A biaxial molecular magnet of spin 17/2 in a field along its hard axis: bounds from sums of squares

A giant spin has the anisotropy D S_z² + E′(S_x² − S_y²), with D = 1 and E′ = 0.3, so that y is its easy axis and z its hard one. The Zeeman field is (0, 0, 1.5). On the 18 states of S = 17/2, with [S_x, S_y] = iS_z,
H = 0.3 S_x² − 0.3 S_y² + S_z² − 1.5 S_z.
Bound the lowest eigenvalue E.

Bounds are rounded outwards (lower ones down, upper ones up). Gaps and percentages come from the printed numbers, unless stated otherwise.

A coherent state along the unit vector n has ⟨S_x²⟩ = 68 n_x² + 4.25, so ⟨H⟩ = 20.4 n_x² − 20.4 n_y² + 68 n_z² − 12.75 n_z + 4.25. At n = (0, √0.9951, 0.07), E ≤ −16.609. At the unrounded minimum the curvatures of ⟨H⟩/S are 9.600 and 20.69, so harmonic fluctuations would lower its −16.6097 by (√20.69 − √9.600)²/4, to −17.1355 (uncertified). With m the projection on the unrounded best n, the states m = 15/2 and 13/2 lie 15.1 and 28.4 above m = 17/2, and |⟨17/2|H|13/2⟩| ≈ 4.04. Mixing m ≥ 13/2 gives E ≤ −17.1739, m ≥ 9/2 gives E ≤ −17.2047 and m ≥ 1/2 gives E ≤ −17.2064.

Berezin–Lieb. H is an integral over coherent-state projectors, which resolve the identity, of a function found by S_x → 9.5 n_x and S_x² → 9.5·10 n_x² − 4.75. So E is at least that function's minimum on the sphere. The function is 28.5 n_x² − 28.5 n_y² + 95 n_z² − 14.25 n_z − 4.75. Adding 28.5 (n² − 1) and completing squares, E ≥ −4.75 − 28.5 − 7.125²/123.5 ≥ −33.662.

Real squares. Adding 0.3 times the Casimir S_x² + S_y² + S_z² = 80.75 gives H + 24.225 = 0.6 S_x² + 1.3 S_z² − 1.5 S_z. Completing each square, E ≥ −24.225 − 0.75²/1.3 ≥ −24.658. Equality would need the sharp values S_x = 0 and S_z ≈ 0.577, against ΔS_x ΔS_y ≥ |⟨S_z⟩|/2 ≈ 0.2885. Complex squares A†A, with A linear in the spin, could also use the commutators, but here the best of them give only −24.658.

Diagonalization gives E ≤ −17.20650, which is about 0.597 below the best coherent state's −16.6097. Gaps are shares of that 0.597. The harmonic estimate is too high by 12%. The best sums of squares of polynomials of degree d in the spin give these bounds, beside the (uncertified) moments of their dual solutions. Each row has its own certificate, which isn't printed.
d | operators | E ≥ | gap | ⟨S_x²⟩ | ⟨S_y²⟩ | ⟨S_z²⟩ | ⟨S_z⟩ | time
1 | 4 | −24.65708 | 1248% | 0.001 | 80.42 | 0.33 | 0.58 | 30 ms
2 | 9 | −17.28373 | 13% | 6.65 | 71.14 | 2.96 | 0.60 | 70 ms
3 | 16 | −17.20751 | 0.17% | 6.39 | 71.22 | 3.14 | 0.60 | 0.2 s
4 | 25 | −17.20663 | 0.022% | 6.38 | 71.22 | 3.15 | 0.60 | 0.6 s
exact | – | −17.20651 | – | 6.38 | 71.23 | 3.15 | 0.60 | –

For other spins, with the linear terms multiplied by S/8.5, the energy, that scale and each method's gap are below. The row S = 17/2 uses the figures above, and the others unrounded ones.
S | E ≤ | scale | Berezin–Lieb | real squares | d = 1 | d = 2
2 | −0.260 | 0.329 | 1342% | 476% | 475% | 4.8%
4 | −2.625 | 0.316 | 2599% | 1099% | 1098% | 28%
17/2 | −17.206 | 0.597 | 2756% | 1248% | 1248% | 13%
17 | −78.587 | 1.15 | 2772% | 1295% | 1295% | 6.1%
34 | −333.999 | 2.27 | 2775% | 1317% | 1317% | 3.0%